Casimir bounds for a Heisenberg magnet on a graph of twelve sites and 16 bonds

Site i has spin sᵢ and spin vector Sᵢ (ħ = 1). Enclose the lowest eigenvalue E₀ of
  (a) H = S₁·S₂ + 2S₁·S₃ + S₂·S₄ + 2S₂·S₅ + 2S₃·S₄ + 2S₃·S₆ + S₅·S₇ + S₅·S₈ + 2S₆·S₉ + S₆·S₁₀ + 2S₇·S₁₀ + S₈·S₉ + S₈·S₁₁ + S₈·S₁₂ + 2S₁₀·S₁₁ + 2S₁₀·S₁₂, with all spins 1
  (b) H = 2S₁·S₂ + S₁·S₃ + S₂·S₄ + S₂·S₅ + 2S₃·S₄ + S₃·S₆ + 2S₅·S₇ + S₅·S₈ + 2S₆·S₉ + S₆·S₁₀ + S₇·S₁₀ + S₈·S₉ + S₈·S₁₁ + 2S₈·S₁₂ + 2S₁₀·S₁₁ + S₁₀·S₁₂, with all spins 1/2
  (c) H = 2S₁·S₂ + 2S₁·S₃ + 2S₂·S₄ + 2S₂·S₅ + 2S₃·S₄ + 2S₃·S₆ + 2S₅·S₇ + S₅·S₈ + 2S₆·S₉ + S₆·S₁₀ + 2S₇·S₁₀ + 2S₈·S₉ + S₈·S₁₁ + S₈·S₁₂ + S₁₀·S₁₁ + S₁₀·S₁₂, with spin 3/2 on sites 1 and 4; 2 on sites 2, 3, 8, 10, 11 and 12; 1 on sites 5, 6, 7 and 9

Bounds are rounded outwards (lower ones down, upper ones up). Percentages come from the rounded numbers as printed.

(a) Giving each term its own lowest eigenvalue, E₀ ≥ −48. Larger blocks can do better, and the addition of angular momenta solves some of them.

If the spins of two groups of sites add up to p ≥ q, the scalar product of their spin vectors is at least −q(p + 1). Allowing stars (a site with some of its neighbours), write H as the sum of the left sides in
  2S₆·S₉ ≥ −2·1·2 = −4
  S₂·(S₁ + S₄ + S₅) ≥ −1·4 = −4
  2S₃·(S₁ + S₄ + S₆) ≥ −2·1·4 = −8
  S₅·(S₂ + S₇) ≥ −1·3 = −3
  S₈·(S₅ + S₉ + S₁₁ + S₁₂) ≥ −1·5 = −5
  S₁₀·(S₇ + S₁₁ + S₁₂) ≥ −4
  S₁₀·(S₆ + S₇ + S₁₁ + S₁₂) ≥ −5
The shared terms add up: 1 + 1 = 2 for S₂·S₅, S₇·S₁₀, S₁₀·S₁₁, S₁₀·S₁₂. So E₀ ≥ −33. Allowing bipartite blocks (two groups with every bond between them) gains nothing.

For an upper bound, take the state with
  S₁ + S₄ + S₅ (spin 3) and S₂ + S₃ (spin 2) coupled to spin 1 down, with scalar product −8 and ⟨S₁ᶻ⟩ = ⟨S₄ᶻ⟩ = ⟨S₅ᶻ⟩ = −2/3, ⟨S₂ᶻ⟩ = ⟨S₃ᶻ⟩ = 1/2
  S₇ + S₁₁ + S₁₂ (spin 3) and S₈ + S₁₀ (spin 2) coupled to spin 1 up, with scalar product −8 and ⟨S₇ᶻ⟩ = ⟨S₁₁ᶻ⟩ = ⟨S₁₂ᶻ⟩ = 2/3, ⟨S₈ᶻ⟩ = ⟨S₁₀ᶻ⟩ = −1/2
  the singlet S₆·S₉ = −2
In a group of sites at its largest spin p, Sᵢ acts as sᵢ/p times the group's spin, and an inner bond gives sᵢsⱼ. The moments follow from a rule: if spins p and q are coupled to total spin S with Sᶻ = S, the first has the mean z component [S(S+1) + p(p+1) − q(q+1)]/(2S + 2). A bond between separate factors of the state gives ⟨Sᵢᶻ⟩⟨Sⱼᶻ⟩. This gives ⟨H⟩ = −4/3 + 2·(−4/3) − 4/3 + 2·(−4/3) + 2·(−4/3) + (−2/3)·(2/3) + (−2/3)·(−1/2) + 2·(−2) + 2·(−4/3) − 4/3 − 4/3 + 2·(−4/3) + 2·(−4/3) = −229/9 ≤ −25.4444.

Hence −33 ≤ E₀ ≤ −25.4444, a gap of 30% of the trial energy's depth below the spectrum's mean (at 0).

(b) Term by term, E₀ ≥ −33/2.

Allowing stars, write H as the sum of the left sides in
  S₁·S₂ ≥ −(1/2)·(3/2) = −3/4
  S₃·S₄ ≥ −3/4
  2S₅·S₇ ≥ −2·(1/2)·(3/2) = −3/2
  2S₆·S₉ ≥ −3/2
  S₈·S₁₂ ≥ −3/4
  S₁₀·S₁₁ ≥ −3/4
  S₂·(S₁ + S₄ + S₅) ≥ −(1/2)·(5/2) = −5/4
  S₃·(S₁ + S₄ + S₆) ≥ −5/4
  S₈·(S₅ + S₉ + S₁₁ + S₁₂) ≥ −(1/2)·3 = −3/2
  S₁₀·(S₆ + S₇ + S₁₁ + S₁₂) ≥ −3/2
Here 1 + 1 = 2 for S₁·S₂, S₃·S₄, S₈·S₁₂, S₁₀·S₁₁. So E₀ ≥ −23/2 = −11.5. Allowing bipartite blocks gains nothing.

For an upper bound, take the state with
  the singlets S₁·S₂ = S₁₀·S₁₁ = S₃·S₄ = S₅·S₇ = S₆·S₉ = S₈·S₁₂ = −3/4
This gives ⟨H⟩ = 2·(−3/4) + 2·(−3/4) + 2·(−3/4) + 2·(−3/4) + 2·(−3/4) + 2·(−3/4) = −9.

Hence −11.5 ≤ E₀ ≤ −9, a gap of 28% of the trial energy's depth below the spectrum's mean (at 0). Numerically (uncertified) E₀ ≈ −9.6925, so the lower bound has 72% of the slack.

(c) Term by term, E₀ ≥ −98.

Allowing stars, write H as the sum of the left sides in
  S₁·(S₂ + S₃) ≥ −(3/2)·5 = −15/2
  S₂·(S₁ + S₄ + S₅) ≥ −2·5 = −10
  S₃·(S₁ + S₄ + S₆) ≥ −10
  S₄·(S₂ + S₃) ≥ −15/2
  S₅·(S₂ + S₇) ≥ −1·4 = −4
  S₆·(S₃ + S₉) ≥ −4
  S₇·(S₅ + S₁₀) ≥ −4
  S₈·(S₅ + S₉ + S₁₁ + S₁₂) ≥ −2·7 = −14
  S₉·(S₆ + S₈) ≥ −4
  S₁₀·(S₆ + S₇ + S₁₁ + S₁₂) ≥ −14
Here 1 + 1 = 2 for S₁·S₂, S₁·S₃, S₂·S₄, S₂·S₅, S₃·S₄, S₃·S₆, S₅·S₇, S₆·S₉, S₇·S₁₀, S₈·S₉. So E₀ ≥ −79. Allowing bipartite blocks gains nothing.

For an upper bound, take the state with
  S₁ + S₄ + S₅ + S₆ (spin 5) and S₂ + S₃ (spin 4) coupled to spin 1 up, with scalar product −24 and ⟨S₁ᶻ⟩ = ⟨S₄ᶻ⟩ = 9/10, ⟨S₂ᶻ⟩ = ⟨S₃ᶻ⟩ = −1, ⟨S₅ᶻ⟩ = ⟨S₆ᶻ⟩ = 3/5
  S₈ + S₁₀ (spin 4) and S₇ + S₉ + S₁₁ + S₁₂ (spin 6) coupled to spin 2 down, with scalar product −28 and ⟨S₇ᶻ⟩ = ⟨S₉ᶻ⟩ = −7/9, ⟨S₈ᶻ⟩ = ⟨S₁₀ᶻ⟩ = 4/3, ⟨S₁₁ᶻ⟩ = ⟨S₁₂ᶻ⟩ = −14/9
This gives ⟨H⟩ = 2·(−18/5) + 2·(−18/5) + 2·(−18/5) + 2·(−12/5) + 2·(−18/5) + 2·(−12/5) + 2·(3/5)·(−7/9) + (3/5)·(4/3) + 2·(3/5)·(−7/9) + (3/5)·(4/3) + 2·(−7/3) + 2·(−7/3) − 14/3 − 14/3 − 14/3 − 14/3 = −200/3 ≤ −66.6666.

Hence −79 ≤ E₀ ≤ −66.6666, a gap of 19% of the trial energy's depth below the spectrum's mean (at 0).